Searching for the best lower bound from a fixed number of operators: one Si–H σ bond and one Si–Si σ bond of trisilane with its Si2–H8 bond stretched to 2.35 Å

Trisilane (H₈Si₃, SMILES [SiH3][SiH2][SiH3], with its heavy atoms numbered from the left), with its Si2–H8 bond stretched from 1.47 to 2.35 Å. Bond lengths in Å: Si1–Si2 2.31. We keep 4 electrons in 4 atom-centred combinations of RHF/6-31G orbitals, and freeze the other 46. They are 1 = sp(Si1→Si2), 2 = sp(Si2→Si1), 3 = sp(Si2→H8), 4 = s(H8).

Let a_p and b_p remove an up and a down electron from orbital p, and E_pq = a_p†a_q + b_p†b_q. Then H = Σ h_pq E_pq + ½ Σ (pq|rs) (E_pq E_rs − δ_qr E_ps) is defined by these rounded integrals, with h_pq = h_qp and (pq|rs) = (qp|rs) = (rs|pq). Any others are set to zero. That can drop small repulsion integrals, apart from their mean field, which we add to h. With that and the rounding, this H is only a model of the active space. Energies are in millihartree.
h11 = −1077, h22 = −1272, h33 = −1172, h44 = −1118, h12 = −296, h13 = 2, h14 = −6, h23 = −90, h24 = −3, h34 = −99
(11|11) = 464, (11|22) = 315, (11|33) = 231, (11|44) = 153, (22|22) = 482, (22|33) = 367, (22|44) = 206, (33|33) = 415, (33|44) = 274, (44|44) = 646
(12|12) = 13, (13|13) = 4, (23|23) = 41, (34|34) = 7
(11|12) = 29, (11|13) = −15, (11|14) = −5, (11|23) = 3, (11|24) = 2, (11|34) = −7, (22|12) = 32, (22|13) = −4, (22|23) = 13, (22|24) = 2, (22|34) = −14, (33|12) = 8, (33|13) = 9, (33|23) = 22, (33|34) = −3, (44|12) = 2, (44|13) = 10, (44|23) = 18, (44|24) = −6, (44|34) = −7
(12|13) = −3, (23|24) = −5, (23|34) = 3

E₀ is the lowest energy of this finite-basis H for 4 electrons with total spin 0. ⟨H⟩ is linear in the moments γ_pq = ⟨E_pq⟩ and Γ(pq|rs) = ⟨E_pq E_rs⟩ − δ_qr γ_ps, the spin-free one- and two-electron reduced density matrices (RDMs). As H is real, we can take the state to be real, with γ_pq = γ_qp and Γ(pq|rs) = Γ(rs|pq) = Γ(qp|sr). Minimizing ⟨H⟩ over all values of the moments that meet a chosen set of necessary conditions is a semidefinite program, and gives a lower bound (the variational 2-RDM method, or bootstrap).

Our operators are the excitations E_pq, the triplet excitations M_pq = √6 b_p†a_q, the singlet pairs S_pq = b_q a_p + b_p a_q, the triplet pairs T_pq = √6 a_q a_p, the hole pairs S† and T†, and c_p = √2 a_p and c†. The square roots only clear fractions. Averaging a state over all directions of its spin leaves γ and Γ unchanged, so we always do so, for trial states too. Then γ and Γ determine the averages of our operators' products. Normal ordering gives
⟨E_pq†E_rs⟩ = δ_pr γ_qs + Γ(qp|rs)
⟨M_pq†M_rs⟩ = 3δ_pr γ_qs − Γ(qp|rs) − 2Γ(qs|rp)
⟨S_pq†S_rs⟩ = Γ(pr|qs) + Γ(ps|qr)
⟨T_pq†T_rs⟩ = Γ(pr|qs) − Γ(ps|qr)
For holes, add 2δ_pq w_rs + 2δ_rs w_pq − δ_ps w_rq − δ_rq w_ps to each Γ(pq|rs), where w = δ − γ.

The N-representability conditions that we impose are:
- Sum rules, two for the number of electrons and one for the total spin: R = Σ γ_pp − 4, R_pq = Σ_r Γ(pq|rr) − 3γ_pq and V_pq = Σ_r Γ(pr|rq) are zero.
- Box bounds: 0 ≤ γ_pp ≤ 2, 0 ≤ Γ(pp|qq) ≤ 4, and any other γ is within ±1 and Γ within ±2.
- ⟨A†A⟩ ≥ 0 for each single operator A above.
- The square O†O has ⟨O†O⟩ ≥ 0 for every real combination O of the operators in a chosen basis, so that their moment matrix ⟨A†B⟩ is positive semidefinite. It has a block for each type of operator, and the constant 1 counts as type E. Complete blocks give the P (S, T), Q (S†, T†) and G (E, M) conditions.

This H is small enough to diagonalize, so we do that first. To make a trial state, we take the main kets of the exact lowest state, and optimize and round their amplitudes. This trial state, which we don't normalize, gives an upper bound. In its kets, pq creates the singlet pair a_p†b_q† + a_q†b_p†, and pp creates a_p†b_p†.
ψ = 100|12 34⟩ + 87|22 34⟩ + 81|11 34⟩ + 70|12 44⟩ + 67|22 44⟩ + 54|11 44⟩ + 50|12 33⟩ + 44|11 33⟩ + 42|22 33⟩ − 11|14 22⟩ + 9|11 24⟩ − 5|14 33⟩ − 4|13 22⟩ + 4|14 23⟩ + 3|11 23⟩ − 3|24 33⟩ − 3|33 44⟩ + 2|13 44⟩
Its energy is U ≈ −3689.045, and its correlation energy, counted from the determinant of its most occupied natural orbitals, is 38. The orbitals hold 0.96, 1.04, 0.91 and 1.09 electrons. By the gap we mean U minus the lower bound, and by a gain or loss a rise or fall of the lower bound. We also solve with complete blocks beforehand, and use that bound and E₀ to judge our progress and decide when to stop.

We start with an empty basis. The bound is then −4724.

We may add 14 operators, and want the smallest gap. We first choose them greedily. At each step we look for single operators or small groups that would rule out the current minimizer, and shortlist them, mainly by cheap estimates that use ψ. We try each candidate by solving again, and keep the one that raises the bound most per operator. Those that we show or work through are picked afterwards: the winner, and a sample that favours large gains and violations. Choices are made before rounding, and ties or very near ties are broken arbitrarily. Gains, losses and computed bounds follow from the rounded gaps, so a very small gain or loss shows as zero. Moments, matrix entries, weights and other diagnostics are each rounded from unrounded values, so they can disagree in the last digits, or show as zero when small. Numbers are computed in floating point unless they are called proved. Proved bounds are rounded outwards, and the windows between them come from the printed numbers. By the minimizer we mean the optimal moments, taken near their analytic centre if they aren't unique.

The dual solution is a certificate: it writes ⟨H⟩ as the bound plus nonnegative terms, such as weighted squares. A term's slack is its value in ψ, so the slacks add up to the gap and show where the bound, or ψ, falls short. In a tight certificate, an operator's square can therefore have a large weight only if the operator nearly annihilates ψ. A certificate's split into squares isn't unique, so squares that we quote in different places can come from different splits.

Step 1. The gap is 1035. We try 22 candidates, and show 8.
Terms with most slack, taking at most one from each block: 41(2 + Γ(23|23)) has 82; 72(1 − γ23) has 67; 30(2 − Γ(11|23)) has 58.
(a) The minimizer has Γ(11|13) = 2 (−0.01 in ψ; coefficient −30 in ⟨H⟩, counting every term with this moment), γ11 = 1, γ13 = 0, γ33 = 1, Γ(11|11) = 0, Γ(11|33) = 2 and Γ(13|31) = −1. For O = M13 + 0.8 M11,
⟨O†O⟩ = [3γ33 − 2Γ(11|33) − Γ(13|31)] + 0.64[3γ11 − 3Γ(11|11)] + 1.6[3γ13 − 3Γ(11|13)] = 0.00 + 1.92 − 9.60 = −7.68, against 2.4 in ψ.
Adding M11 and M13 would constrain Γ(11|13), whose box-bound term has slack 58. They gain 82.
(b) For O = S11† − 0.9 S13†,
⟨O†O⟩ = [4 − 4γ11 + 2Γ(11|11)] + 0.81[2 − γ11 − γ33 + Γ(11|33) + Γ(13|31)] − 1.8[2Γ(11|13) − 2γ13] = 0.00 + 0.81 − 7.20 = −6.39, against 1.3 in ψ.
Adding S11† and S13† would constrain Γ(11|13), whose box-bound term has slack 58. They gain 84.
(c) The minimizer has Γ(23|23) = −2 (0.00 in ψ; coefficient 41 in ⟨H⟩), γ22 = 1, Γ(22|33) = 1 and Γ(23|32) = 1. For O = M23 − M32,
⟨O†O⟩ = [3γ33 − 2Γ(22|33) − Γ(23|32)] + [3γ22 − 2Γ(22|33) − Γ(23|32)] + 6Γ(23|23) = 0.00 + 0.00 − 12.00 = −12.00, against 3.1 in ψ.
Adding M23 and M32 would constrain Γ(23|23), whose box-bound term has slack 82. They gain 82.
Gains from other candidates: M32 and M33 → 41; M32, M33 and M42 → 101; S13 and S33 → 38; S22 and S33 → 82; S12† and S22† → 18.
We keep S11† and S13†.

Step 2. The gap is 951. We try 22 candidates, and show 11.
(a) The minimizer has Γ(12|22) = −2 (0.51 in ψ; coefficient 64 in ⟨H⟩), γ11 = 0.99, γ12 = 1, γ22 = 1.01, Γ(11|22) = 0, Γ(12|21) = 0 and Γ(22|22) = 0.02. For O = S12† + S22†,
⟨O†O⟩ = [2 − γ11 − γ22 + Γ(11|22) + Γ(12|21)] + [4 − 4γ22 + 2Γ(22|22)] + 2[2Γ(12|22) − 2γ12] = 0.00 + 0.00 − 12.00 = −12.00, against less than 0.1 in ψ.
Adding S12† and S22† would constrain γ23, Γ(11|23), Γ(12|12), Γ(12|22) and 2 more, whose box-bound terms have slack 67 + 58 + 31 + 15 + 13 = 184. They gain 188, and separately they gain 18 and 26.
(b) The minimizer has Γ(12|44) = 2 (1.07 in ψ; coefficient 4 in ⟨H⟩), γ44 = 1 and Γ(44|44) = 0. For O = E12 − E44,
⟨O†O⟩ = [γ22 + Γ(12|21)] + [γ44 + Γ(44|44)] − 2Γ(12|44) = 1.01 + 1.00 − 4.00 = −1.99, against 0.92 in ψ.
Adding E12 and E44 would constrain Γ(12|44), whose box-bound term has slack 50. They gain 54.
Gains from other candidates: E21 and E44 → 54; M23 and M32 → 81; M32 and M33 → 41; M32, M33 and M34 → 61; S22 and S33 → 81; S12†, S22† and S23† → 227; S22† and S33† → 120; S23† → 11; S33† → 18.
We keep S12† and S22†. The operator S12† + S11† puts an electron into the bonding combination of sp(Si2→Si1) and sp(Si1→Si2), φ2 + φ1 (where φ_p is orbital p), which already holds 1.99 electrons. So its square averages to only 0.014 in ψ, against 1.1 for S12† alone. The new certificate has S12† in the square of S12† + 0.5 S22† + 0.44 S11† − 0.13 S13†, with weight 24, and its cross terms with S12† supply 48 of the coefficient 64 of Γ(12|22) in ⟨H⟩.

In tables, O combines the new operators, and perhaps some already in the basis, so that its square has a negative average at the minimizer.

Step 3. The gap is 763. We try 22 candidates, and show 9.
The off-diagonal moments that lower the minimizer's energy most, relative to ψ, are γ23 = 1 (0.06 in ψ; coefficient −180 in ⟨H⟩), Γ(23|33) = −2 (0.02 in ψ; coefficient 44 in ⟨H⟩) and Γ(23|23) = −2 (0.00 in ψ; coefficient 41 in ⟨H⟩).
The minimizer has Γ(23|23) = −2 (0.00 in ψ; coefficient 41 in ⟨H⟩), γ22 = 1.01, γ33 = 1, Γ(22|22) = 0.02 and Γ(33|33) = 0.00. For O = S22† + S33†,
⟨O†O⟩ = [4 − 4γ22 + 2Γ(22|22)] + [4 − 4γ33 + 2Γ(33|33)] + 4Γ(23|23) = 0.00 + 0.00 − 8.00 = −8.00, against 1.5 in ψ.
Adding S33† would constrain Γ(23|23), Γ(13|33) and Γ(13|13), whose box-bound terms have slack 82 + 10 + 8 = 100. It gains 86.
Other candidates:
add | O | ⟨O†O⟩ | in ψ | gain
E13, E22 | E13 − 0.8 E22 | −2.5 | 1.6 | 20
E22, E31 | E31 − 0.8 E22 | −2.5 | 1.6 | 20
M23, M32 | M23 − M32 | −12 | 3.1 | 57
M24, M32, M33 | M32 − 0.8 M33 + 0.7 M24 | −23 | 3.7 | 48
S22, S33 | S22 + S33 | −8.0 | 1.3 | 69
S23† | S12† − 0.8 S23† | −5.8 | 1.4 | 39
S23†, S33†, S34† | S33† + 0.7 S34† + 0.6 S23† | −15 | 0.1 | 183
S24† | S22† + 0.9 S24† | −6.4 | 1.1 | 6
We keep S33†, which puts a singlet pair into sp(Si2→H8).

Step 4. The gap is 677. We try 22 candidates, and show 8.
Terms with most slack: 78(1 − γ23) has 73; the square of S11† − 0.23 S12† + 0.22 S33† − 0.11 S13† + … with weight 41 has 66; the square of M24 with weight 35 has 54.
(a) The minimizer has Γ(22|23) = 2 (0.03 in ψ; coefficient 26 in ⟨H⟩), γ22 = 1.01, Γ(22|22) = 0.89, Γ(22|33) = 0.02 and Γ(23|32) = −0.01. For O = M22 + 0.8 M32,
⟨O†O⟩ = [3γ22 − 3Γ(22|22)] + 0.64[3γ22 − 2Γ(22|33) − Γ(23|32)] − 4.8Γ(22|23) = 0.36 + 1.92 − 9.60 = −7.32, against 2.7 in ψ.
Adding M22 and M32 would constrain Γ(22|23), whose box-bound term has slack 20. They gain 23.
(b) The minimizer has Γ(23|42) = 2 (−0.46 in ψ; coefficient −10 in ⟨H⟩), Γ(22|34) = 2 (0.91 in ψ; coefficient −28 in ⟨H⟩), Γ(22|44) = 2 and Γ(24|42) = −1. For O = S23 − 0.9 S24,
⟨O†O⟩ = [Γ(22|33) + Γ(23|32)] + 0.81[Γ(22|44) + Γ(24|42)] − 1.8[Γ(22|34) + Γ(23|42)] = 0.01 + 0.81 − 7.20 = −6.38, against 0.10 in ψ.
Adding S23 and S24 would constrain Γ(23|42) and Γ(22|34), whose box-bound terms have slack 25 + 15 = 40. They gain 36.
(c) The minimizer has Γ(23|33) = −2 (0.02 in ψ; coefficient 44 in ⟨H⟩), γ23 = 1 (0.06 in ψ; coefficient −180 in ⟨H⟩), γ33 = 1 and Γ(33|33) = 0.87. For O = S23† + 0.9 S33†,
⟨O†O⟩ = [2 − γ22 − γ33 + Γ(22|33) + Γ(23|32)] + 0.81[4 − 4γ33 + 2Γ(33|33)] + 1.8[2Γ(23|33) − 2γ23] = 0.00 + 1.41 − 10.80 = −9.39, against 1.0 in ψ.
Adding S23† would constrain γ23, Γ(13|22), Γ(22|23), Γ(23|33) and 2 more, whose box-bound terms have slack 73 + 33 + 20 + 16 + 19 = 161. It gains 57.
Gains from other candidates: E11 and E12 → 62; M32, M33 and M42 → 77; M32 and M42 → 50; S24 and S44 → 31; S34† → 37.
We keep S23†, which puts a singlet pair into sp(Si2→Si1) and sp(Si2→H8). The operator S23† + S13† puts an electron into the bonding combination of sp(Si2→Si1) and sp(Si1→Si2), φ2 + φ1, which already holds 1.99 electrons. So its square averages to only 0.018 in ψ, against 0.49 for S23† alone. The new certificate has S23† in the square of S23† + 0.5 S13† − 0.21 S22† + 0.17 S33† + …, with weight 12, and its cross terms with S23† supply 8.0 of the coefficient 44 of Γ(23|33) in ⟨H⟩.

Step 5. The gap is 620. We try 22 candidates, and show 9.
The minimizer has Γ(34|34) = −2 (0.26 in ψ; coefficient 7 in ⟨H⟩), γ33 = 1, γ44 = 1, Γ(33|33) = 0.47 and Γ(44|44) = 0. For O = S44† + 0.9 S33†,
⟨O†O⟩ = [4 − 4γ44 + 2Γ(44|44)] + 0.81[4 − 4γ33 + 2Γ(33|33)] + 3.6Γ(34|34) = 0.00 + 0.76 − 7.20 = −6.44, against 1.9 in ψ.
Adding S44† would constrain Γ(34|34), whose box-bound term has slack 16. It gains 14.
Other candidates:
add | O | ⟨O†O⟩ | in ψ | gain
M22, M42, M43 | M42 − 0.9 M22 − 0.9 M43 | −29 | 3.2 | 110
M32, M42, M43 | M42 + 0.9 M32 − 0.9 M43 | −29 | 0.8 | 152
M42, M43 | M42 − 0.8 M43 | −8.9 | 1.6 | 88
S14† | S11† − 0.7 S14† | −2.0 | 1.1 | 10
S24† | S24† + 0.8 S22† + 0.8 S33† | −12 | 1.5 | 38
S34† | S34† + 0.9 S33† | −10 | 0.2 | 40
T12, T23 | T12 + T23 | −8.0 | 1.7 | 54
T14†, T34† | T14† + T34† | −8.0 | 1.7 | 54
We keep M32, M42 and M43. The operator M32 + 1.1 M42 puts an electron into the bonding combination of sp(Si2→H8) and s(H8), φ3 + 1.1φ4, which already holds 1.88 electrons. So its square averages to only 0.40 in ψ, against 1.8 for M32 alone. The new certificate has M32 in the square of M42 + 0.26 M32 − 0.2 M43, with weight 19, and its cross terms with M32 supply all of the coefficient −10 of Γ(23|42) in ⟨H⟩.

Steps 6 to 9, showing only what we keep:
step | gap | add | O | ⟨O†O⟩ | in ψ | gain
6 | 468 | S34† | S33† + S34† | −11 | 0.1 | 37
7 | 431 | S11, S12 | S11 − 0.9 S12 | −3.1 | 0.01 | 58
8 | 373 | M44 | M42 + 0.8 M44 | −7.6 | 2.8 | 30
9 | 343 | M34 | M34 − M43 | −12 | 3.3 | 29

With 14 operators added, the bound is −4003 and the gap is 314.

Later choices can make earlier ones redundant, so we next try swaps. We take out each of the added operators in turn, try up to 20 likely others in its place, and list the best of them. For up to seven rounds we make the best swap, unless it gains very little. After the first round, a table may show only the best swap and a random sample of the others.

Swap 1. The gap is 314.
Terms with most slack: the square of S22† + 0.88 S23† − 0.88 S13† + 0.65 S33† + … with weight 12 has 44; 16(2 − Γ(13|22)) has 33.
take out | gap without it | put in | gap then
M32 | 367 | S44† | 311
M34 | 343 | M33 | 321
M42 | 487 | M24 | 408
M43 | 458 | S44† | 380
M44 | 355 | M33 | 305
S11 | 389 | M41 | 364
S12 | 389 | M41 | 364
S11† | 543 | S13 | 493
S12† | 561 | M41 | 520
S13† | 428 | S13 | 304
S22† | 613 | M23 | 514
S23† | 463 | M33 | 376
S33† | 494 | M24 | 412
S34† | 342 | M33 | 307
Without S13†, the minimizer has Γ(11|13) = 2 (−0.01 in ψ; coefficient −30 in ⟨H⟩), Γ(11|11) = 0.37, Γ(11|33) = 1.44 and Γ(13|31) = −1. For O = S11 − S13,
⟨O†O⟩ = 2Γ(11|11) + [Γ(11|33) + Γ(13|31)] − 4Γ(11|13) = 0.74 + 0.44 − 8.00 = −6.82, against 1.3 in ψ.
We swap S13† for S13.

Swap 2. The gap is 304.
take out | gap without it | put in | gap then
M34 | 328 | S14 | 304
M44 | 338 | M33 | 301
S12 | 429 | S13† | 386
S23† | 506 | M33 | 418
S33† | 519 | M33 | 414
S34† | 335 | M24 | 306
Without M44, the minimizer has Γ(23|34) = −2 (0.03 in ψ; coefficient 6 in ⟨H⟩) and γ23 = 0.86 (0.06 in ψ; coefficient −180 in ⟨H⟩). For A = M33, B = M42 and C = M43,
⟨A†A⟩ = 3γ33 − 3Γ(33|33) = 1.47
⟨A†B⟩ = −2Γ(23|34) − Γ(24|33) = 2, ⟨B†B⟩ = 3γ22 − 2Γ(22|44) − Γ(24|42) = 0.44
⟨A†C⟩ = −3Γ(33|34) = −2.72, ⟨B†C⟩ = 3γ23 − 2Γ(23|44) − Γ(24|43) = 0.73, ⟨C†C⟩ = 3γ33 − 2Γ(33|44) − Γ(34|43) = 1.19
So O = A − 0.9B + 0.9C has ⟨O†O⟩ = −6.9, against 1.7 in ψ.
We swap M44 for M33.

Swap 3. The gap is 301.
take out | gap without it | put in | gap then
M33 | 338 | M44 | 304
M42 | 482 | S24† | 390
S11 | 516 | S13† | 403
S11† | 525 | S22 | 476
S34† | 336 | S22 | 258.7
Without S34†, the minimizer has Γ(22|22) = 0 (0.47 in ψ), Γ(12|22) = 0.81 (0.51 in ψ; coefficient 64 in ⟨H⟩), Γ(11|22) = 0.54 and Γ(12|21) = 0.54. For O = S22 − 0.7 S12,
⟨O†O⟩ = 2Γ(22|22) + 0.49[Γ(11|22) + Γ(12|21)] − 2.8Γ(12|22) = 0.00 + 0.53 − 2.27 = −1.74, against 0.05 in ψ.
We swap S34† for S22.

Swap 4. The gap is 258.7.
Off the diagonal, the energy is lowered most by γ23 = 0.48 (0.06 in ψ; coefficient −180 in ⟨H⟩), Γ(13|44) = −2 (−0.02 in ψ; coefficient 20 in ⟨H⟩), Γ(13|33) = −1.62 (0.01 in ψ; coefficient 18 in ⟨H⟩) and Γ(24|44) = 2 (0.02 in ψ; coefficient −12 in ⟨H⟩).
take out | gap without it | put in | gap then
M32 | 324 | S24† | 285.3
M33 | 360 | M44 | 318
M34 | 361 | S34† | 326
M42 | 446 | S23 | 371
M43 | 499 | M24 | 419
S11 | 510 | S13† | 392
S12 | 470 | S13† | 424
S13 | 387 | S13† | 281.2
S22 | 336 | S44† | 291.7
S11† | 497 | M23 | 467
S12† | 581 | S33 | 543
S22† | 569 | M23 | 447
S23† | 415 | M24 | 331
S33† | 401 | M23 | 285.0
These swaps would gain very little, if anything, so we stop.

A greedy search favours the blocks that it has already opened. So for each block that lacks more than 4 operators at the start, we also try filling it first, and using the others only once it stops gaining. In both stages we undo any last steps that gain little per operator. These are the operators picked, with the gap after each:
Block E first: E12, E13 and E44 → 931; E33 → 847; E11 → 727; E21 → 628; E23, E24 and E32 → 409; the constant → 274.9; E14 → 209.0; E34 and E43 → 76.2; E31 → 43.5.
Block M first: M11, M13, M23 and M33 → 869; M32 → 761; M42 → 683; M41 → 636; M43 → 563; M22 → 485; M24 → 405; M14 → 306; M34 → 179.4; M31 → 136.2; M21 → 102.1.
Block S first: S22 and S33 → 953; S11, S23 and S24 → 837; S13 → 750; S12 → 670; S34 → 591; S14 → 522; S44 → 478; S11† and S12† → 287.2; S22† → 253.5; S23† → 229.7.
Block S† first: S11† and S13† → 951; S12† and S22† → 763; S33† → 677; S23† → 620; S34† → 580; S24† → 500; S14† and S44† → 361; S34 and S44 → 242.1; T14 and T34 → 191.1.
Block T first: T12, T13 and T14 → 1006; T24 and T34 → 943; T23 → 916; M11, M13, M21 and M23 → 627; M32 → 575; M42 → 518; M24 → 460; M14 → 362.
Block T† first: T23†, T24† and T34† → 1006; T12† and T13† → 943; T14† → 916; M11, M13, M21 and M23 → 627; M32 → 575; M42 → 518; M24 → 460; M14 → 362.
We also try a beam search, with a tighter shortlist. It extends each basis by only its most promising candidates, and keeps the best four such bases of each size, counting those with equal gaps as one. It picks these, with the gap after each: M23 and M32 → 953; M33 → 896; M13 → 819; M24 → 773; M14 → 683; M34 → 598; M44 → 543; M31 → 469; M21 → 375; M43 → 272.0; M41 → 223.8; M42 → 125.0; M12 → 92.7.

We can also work downwards, by completing blocks and then repeatedly dropping the new operators that the certificate needs least, until few enough are left:
blocks completed | new operators | gap with them all | left after pruning | gap
E | 17 | 39.0 | 1, E11, E12, E13, E21, E22, E23, E31, E32, E33, E34, E41, E42, E43 | 43.4
M | 16 | 46.8 | M11, M12, M13, M14, M21, M23, M24, M31, M33, M34, M41, M42, M43, M44 | 131.1
all | 73 | 0.799 | 1, E11, E12, E21, E22, E23, E31, E32, E33, E34, E43, M11, M21, M34 | 182.7

The best choice that we kept is the constant, E11, E12, E13, E21, E22, E23, E31, E32, E33, E34, E41, E42 and E43, with a gap of 43.4 against the greedy 314. It has 0 operators in common with the greedy choice.

Completing every block, which gives all of P, Q and G, would leave a gap of 0.799. Adding the T1 and T2 conditions as well, ⟨O†O + OO†⟩ ≥ 0 for every cubic O, would leave 0.048.

For a proof in whole numbers, we take the conditions that we chose, and leave out operators or split blocks wherever that loses little. We then search for whole numbers near their sum-of-squares certificate for 2⟨H⟩, by lattice reduction and simulated annealing. Each Gram matrix Z below is given by its lower triangle. It is positive semidefinite, since in Gaussian elimination every pivot is positive, and so Σ Z_AB ⟨A†B⟩ ≥ 0.

1: 5320
E11: −1786 849
E22: −1768 540 743
E33: −1530 434 517 614
E32: −92 18 29 0 130
E23: 77 −48 −43 4 41 115
E31: 58 −26 −16 −2 −111 −19 114
E21: −188 117 −38 −11 6 −5 0 112
E12: −128 −88 73 23 13 −6 3 13 111
E13: 21 −16 −12 8 19 86 4 −9 −10 74
E43: −355 86 86 127 6 6 −2 4 0 8 65
E34: 273 −99 −113 −119 4 0 −2 0 −4 2 7 52
E41: 8 −10 −6 −6 0 0 13 4 0 0 8 0 45
E42: −34 12 16 8 3 −10 0 0 6 0 −4 0 −25 28
Pivots: 5320, 249, 144, 148, 121, 90, 13, 19, 0.85, 1.2, 0.44, 0.08, 2.7, 0.02

Single squares, with |O|² = O†O: 92|T12†|²
Sum rules: −398 R − 324 R11 + 8 R12 + 40 R13 + 12 R14 − 218 R22 + 72 R23 − 16 R24 − 82 R33 − 2 R34 + 630 R44 − 61 V11 + 50 V12 − 16 V13 − 12 V14 − 44 V22 + 8 V23 − 8 V24 − 119 V33 − 26 V34 + 16 V44
Subtract the averages of all these from 2⟨H⟩. For example, these coefficients of 2⟨H⟩ split as follows:
γ12: −1184 = −1156 (E) − 24 (sum rules) − 4 (remainder)
γ34: −396 = −402 (E) + 6 (sum rules)
Γ(11|12): 116 = 58 (E) + 58 (sum rules)
Γ(11|34): −28 = −26 (E) − 2 (sum rules)
Γ(12|22): 128 = 70 (E) + 58 (sum rules)
Γ(12|33): 32 = 24 (E) + 8 (sum rules)
Γ(22|34): −56 = −54 (E) − 2 (sum rules)
Γ(23|32): 82 = 245 (E) − 163 (sum rules)
The remainder is −7464 − 4γ12 + Γ(22|22) + 2Γ(33|33), which by the box bounds is at least −7468.
So E₀ ≥ −7468/2. The computed bound was −3732.4, so this shorter proof gives up 1.6.

With the trial state, we have proved −3734.0 ≤ E₀ ≤ −3689.0, a window of 45.0, or 1.2 times ψ's correlation energy. Our earlier diagonalization gave E₀ ≈ −3689.1, so the lower bound is off by 44.9 and the upper by 0.1.